Consistent marginals for the spin-½ XYZ chain

Each site n ∈ ℤ has a spin Sₙ of length ½ (ħ = 1), and

H = Σₙ [SˣₙSˣₙ₊₁ + 0.25 SʸₙSʸₙ₊₁ + 0.2 SᶻₙSᶻₙ₊₁].

Bound the ground-state energy per site, e, by requiring a cluster's density matrix to look translation invariant.

Gaps and percentages come from the printed, rounded numbers.

On S₁…S₄, sharing each term equally among its copies gives

K = (1/3) (Sˣ₁Sˣ₂ + Sˣ₂Sˣ₃ + Sˣ₃Sˣ₄) + (1/12) (Sʸ₁Sʸ₂ + Sʸ₂Sʸ₃ + Sʸ₃Sʸ₄) + (1/15) (Sᶻ₁Sᶻ₂ + Sᶻ₂Sᶻ₃ + Sᶻ₃Sᶻ₄),

whose translates add up to H. The sectors of K begin at −0.282151 for even parity of the number of steps down from all spins up and −61/240 ≈ −0.254 for odd. So e ≥ −0.28216 (bounds are verified and rounded outwards). Averaged over translations, the true state has the same reduced density matrix (marginal) on S₁S₂S₃ and S₂S₃S₄, and minimizing ⟨K⟩ under that condition raises the bound to −0.27318. To see what matters, each row below requires one more operator to have the same mean on all its copies in the cluster. Each was picked for its gain and simplicity, from up to 13 tried at that step.

operator | copies' means in the previous optimal density matrix | e ≥ | part of the full gain so far
SˣₙSˣₙ₊₁ | −0.245, −0.188, −0.245 | −0.27318 | 100%

The multipliers of these conditions add terms that cancel between translates. Rounded, they give the certificate

K′ = 0.25 Sˣ₁Sˣ₂ + 0.5 Sˣ₂Sˣ₃ + 0.25 Sˣ₃Sˣ₄ + 0.0625 Sʸ₁Sʸ₂ + 0.125 Sʸ₂Sʸ₃ + 0.0625 Sʸ₃Sʸ₄ + 0.05 Sᶻ₁Sᶻ₂ + 0.1 Sᶻ₂Sᶻ₃ + 0.05 Sᶻ₃Sᶻ₄.

The sectors of K′ begin at −0.27318 for even parity and −0.262 for odd. So e ≥ −0.27318.

On S₁…S₅, equal shares give −0.26854, and equal marginals on S₁…S₄ and S₂…S₅ give −0.26487.

operator | copies' means in the previous optimal density matrix | e ≥ | part of the full gain so far
SˣₙSˣₙ₊₁ | −0.243, −0.223, −0.223, −0.243 | −0.26500 | 96%
SʸₙSʸₙ₊₁ | −0.074, −0.065, −0.065, −0.074 | −0.26487 | 100%

Rounded, the multipliers of these conditions give

K″ = 0.1 Sˣ₁Sˣ₂ + 0.4 Sˣ₂Sˣ₃ + 0.4 Sˣ₃Sˣ₄ + 0.1 Sˣ₄Sˣ₅ + 0.05 Sʸ₁Sʸ₂ + 0.075 Sʸ₂Sʸ₃ + 0.075 Sʸ₃Sʸ₄ + 0.05 Sʸ₄Sʸ₅ + 0.05 Sᶻ₁Sᶻ₂ + 0.05 Sᶻ₂Sᶻ₃ + 0.05 Sᶻ₃Sᶻ₄ + 0.05 Sᶻ₄Sᶻ₅.

The sectors of K″ begin at −0.26489 for even parity and −0.26489 for odd. So e ≥ −0.26489. The last row's −0.26487 uses the multipliers before rounding, in a separate certificate.

Matrix-product states of bond dimension χ give e ≤ −0.26235 (χ = 2) and −0.26249 (χ = 4 to 32). The best product state found has −0.25000, so the correlation energy is about 0.01249. The table's three lower bounds impose no condition, equal means for the terms of H, and equal marginals. The gap from the third to −0.26249 is given relative to the correlation energy.

cluster | states | no condition | terms of H | marginals | gap | time
S₁S₂ | 4 | −0.3625 | −0.3625 | −0.3625 | 801% | 0.4 s
S₁S₂S₃ | 8 | −0.27318 | −0.27318 | −0.27318 | 86% | 0.02 s
S₁…S₄ | 16 | −0.28216 | −0.27318 | −0.27318 | 86% | 0.02 s
S₁…S₅ | 32 | −0.26854 | −0.26487 | −0.26487 | 19% | 0.03 s
S₁…S₆ | 64 | −0.2706 | −0.26487 | −0.26487 | 19% | 0.05 s
S₁…S₇ | 128 | −0.2666 | −0.26315 | −0.26315 | 5.3% | 0.4 s

Hence −0.26315 ≤ e ≤ −0.26249. The lower bound comes from the marginals on S₁…S₇, by a separate certificate that is not printed. On S₁…S₇, operators outside H add nothing to the digits of −0.26315.

uncertified mean | optimum on 4 spins | on 7 | trial state
SˣₙSˣₙ₊₁ | −0.230 | −0.236 | −0.238
SʸₙSʸₙ₊₁ | −0.095 | −0.060 | −0.055
SᶻₙSᶻₙ₊₁ | −0.094 | −0.060 | −0.055

The optimum has entropy under 0.01 bits on S₁…S₄ but 1.00 on S₁S₂S₃, a drop that no translation-invariant state can have. On S₁…S₇ the drop is 0.14 bits.

With coefficient g on O = SᶻₙSᶻₙ₊₁, equal marginals within S₁…S₆ and freshly optimized trial states with χ ≤ 16 give:

g | e ≥ | e ≤ | product state | gap | ⟨O⟩ at the optimum | in the trial state
0.1 | −0.2589 | −0.2576 | −0.2500 | 17% | −0.052 | −0.043
0.2 | −0.26487 | −0.26249 | −0.25000 | 19% | −0.068 | −0.055
0.3 | −0.2725 | −0.2685 | −0.2500 | 22% | −0.084 | −0.066
0.4 | −0.2816 | −0.2757 | −0.2500 | 23% | −0.098 | −0.078
0.6 | −0.304 | −0.293 | −0.250 | 26% | −0.125 | −0.102